Temple's inequality for a lattice exciton on an open chain of three sites

The bonds ⟨ij⟩ are 1–2, 2–3. An electron hops with amplitude −t and a hole with −t′. They have energy U on the same site and V on bonded sites. Enclose the lowest eigenvalue E₀ for
  (a) t = 2; t′ = 4; U = −4; V = −1
  (b) t = 1; t′ = 4; U = −4; V = −2
  (c) t = 3; t′ = 3; U = −3; V = −1

Bounds on energies and overlaps are rounded outwards (lower ones down, upper ones up). Percentages come from the rounded numbers as printed.

(a) Let ψ depend on the particles' sites, in the order named. No off-diagonal element is positive, so by Perron–Frobenius some ground state is nonnegative and has every symmetry. Up to the site permutation (1 3), the amplitudes (with their weights) are ψ₁ on [1,1] (2), ψ₂ on [1,2] (2), ψ₃ on [1,3] (2), ψ₄ on [2,1] (2), ψ₅ on [2,2] (1). The weight w counts the configurations that share an amplitude. H is symmetric for the squared norm Σ wψ², and ⟨H⟩ = Σ wψ(Hψ)/Σ wψ². On the amplitudes, H acts as
  (Hψ)₁ = −4ψ₁ − 4ψ₂ − 2ψ₄
  (Hψ)₂ = −4ψ₁ − ψ₂ − 4ψ₃ − 2ψ₅
  (Hψ)₃ = −4ψ₂ − 2ψ₄
  (Hψ)₄ = −2ψ₁ − 2ψ₃ − ψ₄ − 4ψ₅
  (Hψ)₅ = −4ψ₂ − 8ψ₄ − 4ψ₅

Delete row and column 5. What is left maps (2, 2, 2, 1) to (−18, −18, −10, −9), so none of its levels is below the smallest entry-by-entry ratio of the second vector to the first (Barta). By interlacing, the second level of these equations is at least β = −9. Then ⟨(H − E₀)(H − β)⟩ ≥ 0 gives E₀ ≥ ⟨H⟩ − σ²/(β − ⟨H⟩), for a state of variance σ² with ⟨H⟩ < β (Temple), while E₀ ≤ ⟨H⟩.

ψ = (2, 2, 1, 2, 4) has Hψ = (−20, −22, −12, −24, −40), and
  ⟨ψ|ψ⟩ = 8 + 8 + 2 + 8 + 16 = 42
  ⟨ψ|Hψ⟩ = −80 − 88 − 24 − 96 − 160 = −448
  ⟨Hψ|Hψ⟩ = 800 + 968 + 288 + 1152 + 1600 = 4808
So ⟨H⟩ = −448/42 = −32/3 ≤ −10.6666 and σ² = 4808/42 − (448/42)² ≈ 0.6984. In terms of the three sums, Temple's bound is (β⟨ψ|Hψ⟩ − ⟨Hψ|Hψ⟩)/(β⟨ψ|ψ⟩ − ⟨ψ|Hψ⟩), so E₀ ≥ [−9·(−448) − 4808]/[−9·42 + 448] = −388/35 ≥ −11.0858.

ψ = (8, 9, 5, 9, 16) has Hψ = (−86, −93, −54, −99, −172), and
  ⟨ψ|ψ⟩ = 128 + 162 + 50 + 162 + 256 = 758
  ⟨ψ|Hψ⟩ = −1376 − 1674 − 540 − 1782 − 2752 = −8124
  ⟨Hψ|Hψ⟩ = 14792 + 17298 + 5832 + 19602 + 29584 = 87108
So ⟨H⟩ = −8124/758 = −4062/379 ≤ −10.7176 and σ² = 87108/758 − (8124/758)² ≈ 0.0496. Then E₀ ≥ [−9·(−8124) − 87108]/[−9·758 + 8124] = −2332/217 ≥ −10.7466. This state's squared overlap with the ground state is at least (β − ⟨H⟩)/(β − E₀) (Eckart), and so by the lower bound at least 0.983.

Hence −10.7466 ≤ E₀ ≤ −10.7176, a gap of 0.43% of the trial energy's depth below the best unsymmetrized configuration (at −4). Numerically (uncertified) E₀ ≈ −10.7232, so the lower bound has 81% of the slack.

(b) Now
  (Hψ)₁ = −4ψ₁ − 4ψ₂ − ψ₄
  (Hψ)₂ = −4ψ₁ − 2ψ₂ − 4ψ₃ − ψ₅
  (Hψ)₃ = −4ψ₂ − ψ₄
  (Hψ)₄ = −ψ₁ − ψ₃ − 2ψ₄ − 4ψ₅
  (Hψ)₅ = −2ψ₂ − 8ψ₄ − 4ψ₅

Delete row and column 5. What is left maps (5, 5, 3, 2) to (−42, −42, −22, −12), so β = −42/5.

ψ = (2, 2, 1, 2, 4) has Hψ = (−18, −20, −10, −23, −36), and
  ⟨ψ|ψ⟩ = 8 + 8 + 2 + 8 + 16 = 42
  ⟨ψ|Hψ⟩ = −72 − 80 − 20 − 92 − 144 = −408
  ⟨Hψ|Hψ⟩ = 648 + 800 + 200 + 1058 + 1296 = 4002
So ⟨H⟩ = −408/42 = −68/7 ≤ −9.7142 and σ² = 4002/42 − (408/42)² ≈ 0.9184. Then E₀ ≥ [−(42/5)·(−408) − 4002]/[−(42/5)·42 + 408] = −479/46 ≥ −10.4131.

ψ = (7, 8, 4, 10, 16) has Hψ = (−70, −76, −42, −95, −160), and
  ⟨ψ|ψ⟩ = 98 + 128 + 32 + 200 + 256 = 714
  ⟨ψ|Hψ⟩ = −980 − 1216 − 336 − 1900 − 2560 = −6992
  ⟨Hψ|Hψ⟩ = 9800 + 11552 + 3528 + 18050 + 25600 = 68530
So ⟨H⟩ = −6992/714 = −3496/357 ≤ −9.7927 and σ² = 68530/714 − (6992/714)² ≈ 0.0831. Then E₀ ≥ [−(42/5)·(−6992) − 68530]/[−(42/5)·714 + 6992] ≥ −9.8524. This state's squared overlap with the ground state is at least 0.958.

Hence −9.8524 ≤ E₀ ≤ −9.7927, a gap of 1.0% of the trial energy's depth below the best unsymmetrized configuration (at −4). Numerically E₀ ≈ −9.7985, so the lower bound has 90% of the slack.

(c) Now
  (Hψ)₁ = −3ψ₁ − 3ψ₂ − 3ψ₄
  (Hψ)₂ = −3ψ₁ − ψ₂ − 3ψ₃ − 3ψ₅
  (Hψ)₃ = −3ψ₂ − 3ψ₄
  (Hψ)₄ = −3ψ₁ − 3ψ₃ − ψ₄ − 3ψ₅
  (Hψ)₅ = −6ψ₂ − 6ψ₄ − 3ψ₅

Delete row and column 5. What is left maps (5, 4, 4, 4) to (−39, −31, −24, −31), so β = −39/5.

ψ = (2, 2, 1, 2, 3) has Hψ = (−18, −20, −12, −20, −33), and
  ⟨ψ|ψ⟩ = 8 + 8 + 2 + 8 + 9 = 35
  ⟨ψ|Hψ⟩ = −72 − 80 − 24 − 80 − 99 = −355
  ⟨Hψ|Hψ⟩ = 648 + 800 + 288 + 800 + 1089 = 3625
So ⟨H⟩ = −355/35 = −71/7 ≤ −10.1428 and σ² = 3625/35 − (355/35)² ≈ 0.6939. Then E₀ ≥ [−(39/5)·(−355) − 3625]/[−(39/5)·35 + 355] = −428/41 ≥ −10.4391.

ψ = (6, 7, 4, 7, 12) has Hψ = (−60, −73, −42, −73, −120), and
  ⟨ψ|ψ⟩ = 72 + 98 + 32 + 98 + 144 = 444
  ⟨ψ|Hψ⟩ = −720 − 1022 − 336 − 1022 − 1440 = −4540
  ⟨Hψ|Hψ⟩ = 7200 + 10658 + 3528 + 10658 + 14400 = 46444
So ⟨H⟩ = −4540/444 = −1135/111 ≤ −10.2252 and σ² = 46444/444 − (4540/444)² ≈ 0.0484. Then E₀ ≥ [−(39/5)·(−4540) − 46444]/[−(39/5)·444 + 4540] = −6895/673 ≥ −10.2452. This state's squared overlap with the ground state is at least 0.991.

Hence −10.2452 ≤ E₀ ≤ −10.2252, a gap of 0.28% of the trial energy's depth below the best unsymmetrized configuration (at −3). Numerically E₀ ≈ −10.2293, so the lower bound has 80% of the slack.